Casimir inequalities for the spin-(1, ½, ½) Heisenberg diamond chain with bonds between its nodes

Each cell n ∈ ℤ has spins aₙ, bₙ and cₙ of lengths 1, ½ and ½ (ħ = 1), and

H = Σₙ [4 (aₙ·bₙ + aₙ·cₙ + bₙ·aₙ₊₁ + cₙ·aₙ₊₁) + 3 bₙ·cₙ + 6 aₙ·aₙ₊₁].

Bound the ground-state energy per cell, e, in exact rationals by adding angular momenta.

Bounds and percentage ranges are rounded outwards (lower ends down, upper ends up), but a fraction's decimal after ≈ is rounded to the nearest. The gap and percentages come from the printed bounds.

Averaged over n, let x = ⟨aₙ·bₙ + aₙ·cₙ + bₙ·aₙ₊₁ + cₙ·aₙ₊₁⟩/4, y = ⟨bₙ·cₙ⟩ and z = ⟨aₙ·aₙ₊₁⟩, so that e = 16x + 3y + 6z. A block here is two groups of spins, with one coupling inside each and one between them. The pairs in a group of total length A add up to [A(A + 1) − Σs(s + 1)]/2, and groups of lengths A ≥ B have a scalar product in [−B(A + 1), AB]. A block's lowest level, averaged over its images under the lattice's symmetries, is a linear inequality on the means, and a linear program combines these.

Single bonds give x ≥ −1, y ≥ −3/4 and z ≥ −2, so e ≥ −16 − 9/4 − 12 = −121/4 = −30.25.

Blocks of three spins:
- With b₁ + c₁ of length 0 or 1, a₁·(b₁ + c₁) + 2 b₁·c₁ is at least 0 − 3/2 = −3/2 or −2 + 1/2 = −3/2, so x + y ≥ −3/4 (the last optimum had −7/4).
- (a₁ + b₁ + a₂)² ≥ 3/4 (spin ½ or more) puts its three pairs' sum at or above (3/4 − 2×2 − 3/4)/2, so 2x + z ≥ −2 (was −4).
- With a₁ + a₂ of length 0, 1 or 2, 4 b₁·(a₁ + a₂) + a₁·a₂ is at least 0 − 2 = −2, −4 − 1 = −5 or −6 + 1 = −5, so 8x + z ≥ −5 (was −10).
Then e = 3(x + y) + (35/6)(2x + z) + (1/6)(8x + z) ≥ −9/4 − 35/3 − 5/6 = −59/4 = −14.75. An optimal point is x = −1/2, y = −1/4, z = −1.

Blocks of up to four spins:
- With b₁ + c₁ + a₂ of length 0, 1 or 2, a₁·(b₁ + c₁ + a₂) + 2 (b₁·c₁ + b₁·a₂ + c₁·a₂) is at least 0 − 7/2 = −7/2, −2 − 3/2 = −7/2 or −3 + 5/2 = −1/2, so 6x + 2y + z ≥ −7/2 (was −9/2).
- a₂·(a₁ + a₃) ≥ −1×(2 + 1), so z ≥ −3/2.
Then e = (3/2)(6x + 2y + z) + (7/2)(2x + z) + z ≥ −21/4 − 7 − 3/2 = −55/4 = −13.75. An optimal point is x = −1/4, y = −1/4, z = −3/2. Such blocks of five or six gain nothing in x, y and z alone.

Bring in the uncoupled p = ⟨bₙ·cₙ₊₁ + cₙ·bₙ₊₁⟩/2, q = ⟨bₙ·bₙ₊₁ + cₙ·cₙ₊₁⟩/2, r = ⟨aₙ·bₙ₊₁ + aₙ·cₙ₊₁ + bₙ·aₙ₊₂ + cₙ·aₙ₊₂⟩/4 and t = ⟨aₙ·aₙ₊₂⟩, which must cancel in the end:
- With b₁ + c₁ of length 0 or 1, (a₁ + a₂)·(b₁ + c₁) + 3 b₁·c₁ is at least 0 − 9/4 = −9/4 or −3 + 3/4 = −9/4, so 4x + 3y ≥ −9/4.
- With a₁ + b₁ + c₁ + b₂ + a₃ of length ½, 3/2, 5/2 or 7/2, 5 a₂·(a₁ + b₁ + c₁ + b₂ + a₃) + 2 (a₁·b₁ + a₁·c₁ + a₁·b₂ + a₁·a₃ + b₁·c₁ + b₁·b₂ + b₁·a₃ + c₁·b₂ + c₁·a₃ + b₂·a₃) is at least −5 − 11/2 = −21/2, −25/2 − 5/2 = −15, −35/2 + 5/2 = −15 or −45/2 + 19/2 = −13, so 21x + 2y + 10z + 2p + 2q + 6r + 2t ≥ −15.
- With a₁ + b₂ + a₃ and b₁ + c₁ + a₂ of lengths (½, 0), (½, 1), (½, 2), (3/2, 0), (3/2, 1), (3/2, 2), (5/2, 0), (5/2, 1) or (5/2, 2), 10 (a₁ + b₂ + a₃)·(b₁ + c₁ + a₂) + 4 (a₁·b₂ + a₁·a₃ + b₂·a₃) + 19 (b₁·c₁ + b₁·a₂ + c₁·a₂) is at least −165/4, −129/4, 3/4, −141/4, −165/4, −93/4, −101/4, −165/4 or −153/4, so 72x + 19y + 20z + 10p + 10q + 24r + 4t ≥ −165/4.
- With a₁ + b₁ + c₁ and b₂ + c₂ + a₃ of lengths (0, 0), (0, 1), (0, 2), (1, 0), (1, 1), (1, 2), (2, 0), (2, 1) or (2, 2), −3 (a₁ + b₁ + c₁)·(b₂ + c₂ + a₃) + a₁·b₁ + a₁·c₁ + b₁·c₁ + 3 (b₂·c₂ + b₂·a₃ + c₂·a₃) is at least −7, −4, 2, −6, −6, −3, −4, −7 or −7, so 8x + 4y − 6p − 6q − 12r − 3t ≥ −7.
- With a₁ + b₁ + c₁ of length 0, 1 or 2, −a₃·(a₁ + b₁ + c₁) + a₁·b₁ + a₁·c₁ + b₁·c₁ is at least 0 − 7/4 = −7/4, −1 − 3/4 = −7/4 or −2 + 5/4 = −3/4, so 2x + y − 2r − t ≥ −7/4.
- With b₂ + c₂ of length 0 or 1, −a₁·(b₂ + c₂) + b₂·c₂ is at least 0 − 3/4 = −3/4 or −1 + 1/4 = −3/4, so y − 2r ≥ −3/4.
Then e = (7/100)(4x + 3y) + (29/50)(21x + 2y + 10z + 2p + 2q + 6r + 2t) + (1/100)(72x + 19y + 20z + 10p + 10q + 24r + 4t) + (21/100)(8x + 4y − 6p − 6q − 12r − 3t) + (57/100)(2x + y − 2r − t) + (3/100)(y − 2r) ≥ −63/400 − 87/10 − 33/80 − 147/100 − 399/400 − 9/400 = −294/25 = −11.76. An optimal point is x = −3/20, y = −11/20, z = −257/200, p = 1/4, q = −1/5, r = 1/10, t = 7/10.

All two-group blocks of up to six among seven consecutive spins (ordered a₁, b₁, c₁, a₂, …), with 9 unknowns, stay at −294/25. The uncoupled p, q, r and t were picked with hindsight, by trying subsets of the means in this program's certificate.

From above, take products of blocks in which two groups at full length are coupled to their least total spin. The projection theorem gives the moments, and a bond between blocks has their product. Periods of 1, 2 and 3 cells were searched.
- Single spins, repeated every two cells: point a₁, c₁, b₂ up and b₁, a₂, c₂ down. Then x = (−4×1/2 + 4×1/2)/8 = 0, y = −1/4 and z = −1, so e ≤ −27/4 = −6.75.
- Pairs, repeated every two cells: couple b₁ with c₁ to a singlet, so that ⟨b₁·c₁⟩ = −3/4; likewise b₂ with c₂; point a₁ up and a₂ down. Then x = 0, y = −3/4 and z = −1, so e ≤ −33/4 = −8.25.
- Up to four spins, repeated every two cells: couple c₁ + a₃ (spin 3/2) with a₂ + b₃ (spin 3/2) to a singlet, so that, for example, ⟨c₁·b₃⟩ = −5/12, ⟨a₂·a₃⟩ = −5/3 and ⟨c₁·a₂⟩ = −5/6; couple b₂ with c₂ to a singlet, so that ⟨b₂·c₂⟩ = −3/4. Then x = (−2×5/6 + 6×0)/8 = −5/24, y = (0 − 3/4)/2 = −3/8 and z = (0 − 5/3)/2 = −5/6, so e ≤ −227/24 ≈ −9.4583.

Numerically, locally translation-invariant density matrices on 9 spins certify e ≥ −11.25001 (0.5 s for the best cluster tried), and a matrix-product state of bond dimension 32 certifies e ≤ −10.658 (2 s). The gap between the rational bounds −294/25 and −227/24 is 2.30, about 22% of |e| ≈ 10.658. By the numerical bounds, the rational lower bound's own error is 22 to 48% of that gap.

The matrix-product state has x = 0.0000, y = −0.7500, z = −1.4014, p = 0.0000, q = 0.0000, r = 0.0000 and t = 0.7499 (uncertified). Its excess over −294/25, which includes its own error, is the sum of each inequality's slack times its multiplier:

inequality | slack | multiplier | product
4x + 3y ≥ −9/4 | 0.0000 | 7/100 | 0.0000
21x + 2y + 10z + 2p + 2q + 6r + 2t ≥ −15 | 0.9858 | 29/50 | 0.5718
72x + 19y + 20z + 10p + 10q + 24r + 4t ≥ −165/4 | 1.9716 | 1/100 | 0.0197
8x + 4y − 6p − 6q − 12r − 3t ≥ −7 | 1.7503 | 21/100 | 0.3676
2x + y − 2r − t ≥ −7/4 | 0.2501 | 57/100 | 0.1426
y − 2r ≥ −3/4 | 0.0000 | 3/100 | 0.0000

These products, from the rounded means, add up to 1.1017.

With coupling J on the z bonds, e = 16x + 3y + Jz. Keep to coupled pairs. Other blocks then matter too:
- a₁·a₂ ≤ 1×1, so z ≤ 1.
- With a₁ + c₁ + a₂ of length ½, 3/2 or 5/2, 3 b₁·(a₁ + c₁ + a₂) + a₁·c₁ + a₁·a₂ + c₁·a₂ is at least −9/4 − 2 = −17/4, −15/4 − 1/2 = −17/4 or −21/4 + 2 = −13/4, so 8x + 3y + z ≥ −17/4.

J | optimal x, y, z | e ≥
0 to 2 | −3/4, 1/4, 1 | −45/4 + J
2 to 5 | −1/2, 1/4, −1 | −29/4 − J
5 to 16 | −1/4, −1/4, −3/2 | −19/4 − (3/2)J